The order of levels in a quadratic-plus-quartic potential in three dimensions

(a) A particle in three dimensions has H = −∇² + V with V = r⁴/2 − 2r² (ħ²/2m = 1). Let E(n, ℓ) be the level with n radial nodes and angular momentum ℓ ≥ 0. Place E(1, 0) among the nodeless levels E(0, ℓ).
(b) As in (a), with V = 9r⁴ − 2r².

Bounds are rounded outwards (lower ones down, upper ones up). Percentages come from the rounded numbers as printed.

(a) Sector ℓ = 0. Here ∇²ψ = ψ″ + 2ψ′/r, with weight r². The harmonic potential V₀ = r² has levels eₙ = 4n + 3. Since
  V − V₀ + 9/2 = r⁴/2 − 3r² + 9/2 = (1/2)(r² − 3)² ≥ 0
min–max gives E(1, 0) ≥ 7 − 9/2 = 5/2.

Take φ = e^(−2r²/3) and the orthogonal χ = (r² − 9/8)φ. Matrix elements are taken as (g, Hh) = ∫(g′h′ + Vgh). Averaging over the normalized φ², ⟨rⁿ⁺²⟩/⟨rⁿ⟩ = 3(n + 3)/8, so ⟨r²⟩ = 9/8, ⟨r⁴⟩ = 135/64, ⟨r⁶⟩ = 2835/512 and ⟨r⁸⟩ = 76545/4096. Then
  (φ, Hφ) = ⟨r⁴/2 − 2r²/9⟩ = 135/128 − 1/4 = 103/128
  (φ, Hχ) = ⟨r⁶/2 − 113r⁴/144 − 29r²/12⟩ = 2835/1024 − 1695/1024 − 87/32 = −411/256
  (χ, Hχ) = ⟨r⁸/2 − 97r⁶/72 − 1613r⁴/384 + 311r²/32⟩ = 76545/8192 − 30555/4096 − 72585/8192 + 2799/256 = 16209/4096
  ‖χ‖² = ⟨r⁴ − 9r²/4 + 81/64⟩ = 135/64 − 81/32 + 81/64 = 27/32
The Ritz values solve (E − 103/128)(E − 1801/384) = 18769/6144, so E(0, 0) ≤ 1055/384 − √((373/192)² + 18769/6144) < 0.14 and E(1, 0) ≤ 1055/384 + √((373/192)² + 18769/6144) < 5.37.

Sector ℓ = 1, where ψ = rf(r) times a harmonic and the weight is r⁴. The state f = e^(−ar²/2) has ⟨rⁿ⁺²⟩/⟨rⁿ⟩ = (n + 5)/(2a), and kinetic energy 5a/2. So ⟨H⟩ = 5a/2 + 35/(8a²) − 5/a, which has a minimum near a = 1.09, and a = 1 gives E(0, 1) ≤ 5/2 + 35/8 − 5 = 15/8 < 1.88.

Sector ℓ = 3, where ψ = r³f(r) times a harmonic and the weight is r⁸. Here H ≥ inf U with U = V + div W − W² and div W = W′ + 8W/r. For W = 7r²/10 − 6r/25 + 11/25,
  div W = 7r − 54/25 + 88/(25r) and W² = 49r⁴/100 − 42r³/125 + 421r²/625 − 132r/625 + 121/625
  U = r⁴/100 + 42r³/125 − 1671r²/625 + 4507r/625 − 1471/625 + 88/(25r)
  r(U − 149/25) = r⁵/100 + 42r⁴/125 − 1671r³/625 + 4507r²/625 − 5196r/625 + 88/25 = (r − 11/5)²[(r − 4/3)²(r/100 + 3683/9075) + 24r/3025 + 472/81675] + r⁴/1210 + 7r³/2420 ≥ 0
so E(0, 3) ≥ 149/25 = 5.96.

So E(0, 1) < E(1, 0) < E(0, 3), with 2.50 ≤ E(1, 0) ≤ 5.37, a width of 59% of its numerical height above E(0, 0). These bounds don't place E(0, 2). Numerically (uncertified), E(1, 0) ≈ 4.920, E(0, 0) ≈ 0.093, E(0, 1) ≈ 1.605, E(0, 2) ≈ 3.611 and E(0, 3) ≈ 5.989.

(b) Sector ℓ = 0. Here ∇²ψ = ψ″ + 2ψ′/r, with weight r². The harmonic potential V₀ = 16r² has levels eₙ = 4(4n + 3). Since
  V − V₀ + 9 = 9r⁴ − 18r² + 9 = 9(r² − 1)² ≥ 0
min–max gives E(1, 0) ≥ 28 − 9 = 19.

Take φ = e^(−2r²) and the orthogonal χ = (r² − 3/8)φ. Averaging over the normalized φ², ⟨rⁿ⁺²⟩/⟨rⁿ⟩ = (n + 3)/8, so ⟨r²⟩ = 3/8, ⟨r⁴⟩ = 15/64, ⟨r⁶⟩ = 105/512 and ⟨r⁸⟩ = 945/4096. Then
  (φ, Hφ) = ⟨9r⁴ + 14r²⟩ = 135/64 + 21/4 = 471/64
  (φ, Hχ) = ⟨9r⁶ + 85r⁴/8 − 53r²/4⟩ = 945/512 + 1275/512 − 159/32 = −81/128
  (χ, Hχ) = ⟨9r⁸ + 29r⁶/4 − 1615r⁴/64 + 383r²/32⟩ = 8505/4096 + 3045/2048 − 24225/4096 + 1149/256 = 4377/2048
  ‖χ‖² = ⟨r⁴ − 3r²/4 + 9/64⟩ = 15/64 − 9/32 + 9/64 = 3/32
The Ritz values solve (E − 471/64)(E − 1459/64) = 2187/512, so E(0, 0) ≤ 965/64 − √((247/32)² + 2187/512) < 7.09 and E(1, 0) ≤ 965/64 + √((247/32)² + 2187/512) < 23.07.

Sector ℓ = 1, where ψ = rf(r) times a harmonic and the weight is r⁴. The state f = e^(−ar²/2) has ⟨rⁿ⁺²⟩/⟨rⁿ⟩ = (n + 5)/(2a), and kinetic energy 5a/2. So ⟨H⟩ = 5a/2 + 315/(4a²) − 5/a, which has a minimum near a = 3.81, and a = 4 gives E(0, 1) ≤ 10 + 315/64 − 5/4 = 875/64 < 13.68.

Sector ℓ = 3, where ψ = r³f(r) times a harmonic and the weight is r⁸. Here H ≥ inf U with U = V + div W − W² and div W = W′ + 8W/r. For W = 4r,
  div W = 36 and W² = 16r²
  U = 9r⁴ − 18r² + 36
  U − 27 = 9r⁴ − 18r² + 9 = 9(r² − 1)² ≥ 0
so E(0, 3) ≥ 27.

So E(0, 1) < E(1, 0) < E(0, 3), with 19.00 ≤ E(1, 0) ≤ 23.07, a width of 26% of its numerical height above E(0, 0). These bounds don't place E(0, 2). Numerically (uncertified), E(1, 0) ≈ 22.703, E(0, 0) ≈ 7.010, E(0, 1) ≈ 13.474, E(0, 2) ≈ 20.877 and E(0, 3) ≈ 29.038.